Choosing moments to bound the energy of a C₁₂H₁₂ non-Kekulé diradical with one pentagon in the Hubbard model

The molecule is C₁₂H₁₂, with the SMILES [CH2]C(=C)C=C([CH2])C1=CC=CC1=C. Its 12 carbons, numbered in that order, have one π orbital each, and the 12 bonds are 1–2–3, 4–5–6, 7–8–9–10–11–12, 2–4, 5–7 and 7–11. The Hamiltonian is H = −t Σ hᵢⱼ + U Σ nᵢ↑nᵢ↓, where hᵢⱼ = Σσ (c†ᵢσ cⱼσ + h.c.) hops along a bond. Here t = 1 and U = 8, so energies are in units of t.

E₀ is the lowest energy of this finite lattice model with 12 π electrons. Which of 11 families of constraints raise a lower bound on it most?

Bounds are rounded outwards (lower ones down, upper ones up). Unless stated otherwise, gaps and percentages come from the printed numbers.

The Hückel levels are −2.314, −1.867, −1.335, −1, −0.497, 0 (twice), 0.237, 1.126, 1.658, 1.795 and 2.199, so 12 free electrons leave an open shell, with two in the two orbitals at 0, at a total of −14.03. With the interaction, the best determinant found, with Sᶻ = 1, gives E₀ ≤ −2.7178, and a Lanczos vector of spin 1 over 853,776 determinants gives E₀ ≤ −3.6923. Their difference, 0.9745, serves as the correlation energy.

A ground state makes the matrix ⟨A†B⟩ positive semidefinite for A, B in any list of operators, and has ⟨A†(Σnᵢ − 12)⟩ = 0, so the least ⟨H⟩ under these conditions is a lower bound. The first list has 1, cᵢσ, nᵢ, nᵢ↑nᵢ↓, cᵢ↑cᵢ↓, the spins Sᵢ and their adjoints. Averaging over spin rotations and the symmetry (1↔3) leaves 413 unknown moments, and the bound is −13.8703. No state has the optimal moments found. They make atom 2 empty, single and double with probabilities p₀ = 0.000, p₁ = 1.000 and p₂ = 0.000, for which Cauchy–Schwarz limits √(⟨h₁₂⟩² + ⟨h₂₃⟩² + ⟨h₂₄⟩²) to √(8p₁)(√p₀ + √p₂) = 0.00, yet they have √(1.221² + 1.221² + 0.968²) = 1.98.

At atom 2 the equations of motion are
  [c₂↑, H] = −c₁↑ − c₃↑ − c₄↑ + 8n₂↓c₂↑,
  [n₂↓c₂↑, H] = 8n₂↓c₂↑ − (n₂↓c₁↑ − S⁻₂c₁↓ + c†₁↓c₂↑c₂↓) − (n₂↓c₃↑ − S⁻₂c₃↓ + c†₃↓c₂↑c₂↓) − (n₂↓c₄↑ − S⁻₂c₄↓ + c†₄↓c₂↑c₂↓).
They suggest some of these 11 candidates, each taken together with adjoints, spin-rotated images and i ↔ j:
- Hubbard operators: nᵢ↓cᵢ↑ on the 12 atoms
- bond hops: c†ᵢσ cⱼσ′ on the 12 bonds
- bond pairs: cᵢσ cⱼσ′ on the 12 bonds
- spin-dressed electrons: Sᶻᵢcⱼ↑ + S⁻ᵢcⱼ↓ on the 12 bonds
- charge-dressed electrons: nᵢcⱼ↑ on the 12 bonds
- spin-3/2 operators: S⁺ᵢcⱼ↓ on the 12 bonds
- spin-dressed Hubbard operators: Sᶻᵢ(nⱼ↓ − ½)cⱼ↑ + S⁻ᵢ(nⱼ↑ − ½)cⱼ↓ on the 12 bonds
- distant spin dressings: Sᶻᵢcₖ↑ + S⁻ᵢcₖ↓ on the 16 pairs i, k two bonds apart
- distant hops: c†ᵢσ cₖσ′ on the 16 pairs i, k two bonds apart
- two-site density matrices: ρ ⪰ 0 on the 12 bonds
- three-site density matrices: ρ ⪰ 0 on the 16 connected triples

Each round tries every candidate left. The table gives the share of the remaining gap that it closes, and the best is kept. A row ends when its family is kept, and too large means over 3500 moments. Nothing tried in round 6 reaches 2%, so we stop there. Figures for sets whose bounds aren't printed use unrounded values.

candidate | round 1 | round 2 | round 3 | round 4 | round 5 | round 6
Hubbard operators | 87%
bond hops | 85% | 5% | 11% | 1% | too large | too large
bond pairs | 72% | 0% | 0% | 0% | 2%
spin-dressed electrons | 0% | 60%
charge-dressed electrons | 78% | 19% | 3% | too large | too large | too large
spin-3/2 operators | 0% | 0% | 34% | <0.1% | <0.1% | too large
spin-dressed Hubbard operators | 0% | 49% | 18% | too large | too large | too large
distant spin dressings | 0% | 21% | 60%
distant hops | 3% | 0% | 39% | <0.1% | too large | too large
two-site density matrices | 52% | 0% | 1% | 1% | 0% | 0%
three-site density matrices | 86% | 31% | 46% | 5%

round | added | moments | largest block | seconds for the kept set | E₀ ≥ | gap/correlation energy
1 | Hubbard operators | 580 | 22 | 0.3 | −5.0626 | 141%
2 | spin-dressed electrons | 1189 | 44 | 1.7 | −4.2435 | 57%
3 | distant spin dressings | 2528 | 73 | 10 | −3.9111 | 22%
4 | three-site density matrices | 3303 | 73 | 21 | −3.8994 | 21%
5 | bond pairs | 3456 | 73 | 21 | −3.8952 | 21%

The spin-dressed electrons work together with the Hubbard operators: they raise the bound by under 0.001 in round 1, but by 0.8191 in round 2. Once the Hubbard operators are in, the gain from three-site density matrices falls from 8.709 to 0.429. Leaving one family out of the final set multiplies its gap by 1.58 (Hubbard operators), 2.8 (spin-dressed electrons), 1.45 (distant spin dressings), 1.08 (three-site density matrices) and 1.02 (bond pairs).

Here are some uncertified moments of the optima found, beside the symmetry-averaged trial state's. Spin correlations are left out where the energy needn't fix them yet.

moment | round 1 | round 2 | round 5 | trial state
⟨n₁↑n₁↓⟩ | 0.021 | 0.020 | 0.019 | 0.019
⟨n₂↑n₂↓⟩ | 0.059 | 0.053 | 0.051 | 0.049
⟨n₄↑n₄↓⟩ | 0.037 | 0.037 | 0.036 | 0.032
⟨n₅↑n₅↓⟩ | 0.056 | 0.053 | 0.051 | 0.049
⟨n₆↑n₆↓⟩ | 0.021 | 0.021 | 0.021 | 0.021
⟨h₁₂⟩ | 0.762 | 0.656 | 0.601 | 0.615
⟨h₂₄⟩ | 0.706 | 0.630 | 0.597 | 0.523
⟨h₄₅⟩ | 0.718 | 0.646 | 0.628 | 0.557
⟨h₅₆⟩ | 0.774 | 0.682 | 0.641 | 0.692
⟨h₅₇⟩ | 0.665 | 0.599 | 0.549 | 0.448
⟨S₁·S₂⟩ | – | −0.452 | −0.375 | −0.396
⟨S₂·S₄⟩ | – | −0.413 | −0.338 | −0.292
⟨S₄·S₅⟩ | – | −0.425 | −0.357 | −0.326
⟨S₅·S₆⟩ | – | −0.476 | −0.410 | −0.475

The mean occupations per one-electron orbital, each rounded on its own, are:

level | round 1 | round 2 | round 5 | trial state
−2.314 | 1.755 | 1.670 | 1.618 | 1.591
−1.867 | 1.681 | 1.599 | 1.560 | 1.537
−1.335 | 1.554 | 1.500 | 1.480 | 1.450
−1.000 | 1.442 | 1.404 | 1.392 | 1.346
−0.497 | 1.234 | 1.240 | 1.250 | 1.298
0.000 | 1.000 | 0.997 | 1.000 | 1.000
0.237 | 0.879 | 0.826 | 0.814 | 0.773
1.126 | 0.508 | 0.548 | 0.563 | 0.601
1.658 | 0.358 | 0.441 | 0.462 | 0.491
1.795 | 0.330 | 0.418 | 0.457 | 0.484
2.199 | 0.259 | 0.359 | 0.403 | 0.428

With the multipliers checked in interval arithmetic, the families kept give −3.8952 ≤ E₀ ≤ −3.6923. For other values of U, here is the bracket with the first list and Hubbard operators, and the share of it that one more family closes.

U | 1 | 2 | 4 | 16
E₀ ≤ | −11.473 | −9.375 | −6.445 | −1.923
E₀ ≥ | −11.826 | −10.158 | −7.772 | −2.848
bond hops | 2% | 5% | 7% | 3%
bond pairs | 0% | 0% | 0% | 0%
spin-dressed electrons | 66% | 63% | 59% | 64%
charge-dressed electrons | 13% | 15% | 18% | 16%
spin-3/2 operators | 0% | 0% | 0% | 0%
spin-dressed Hubbard operators | 12% | 17% | 26% | 64%
distant spin dressings | 56% | 45% | 33% | 11%
distant hops | 0% | 0% | 0% | 0%
two-site density matrices | <0.1% | <0.1% | 0% | 0%
three-site density matrices | 27% | 25% | 27% | 36%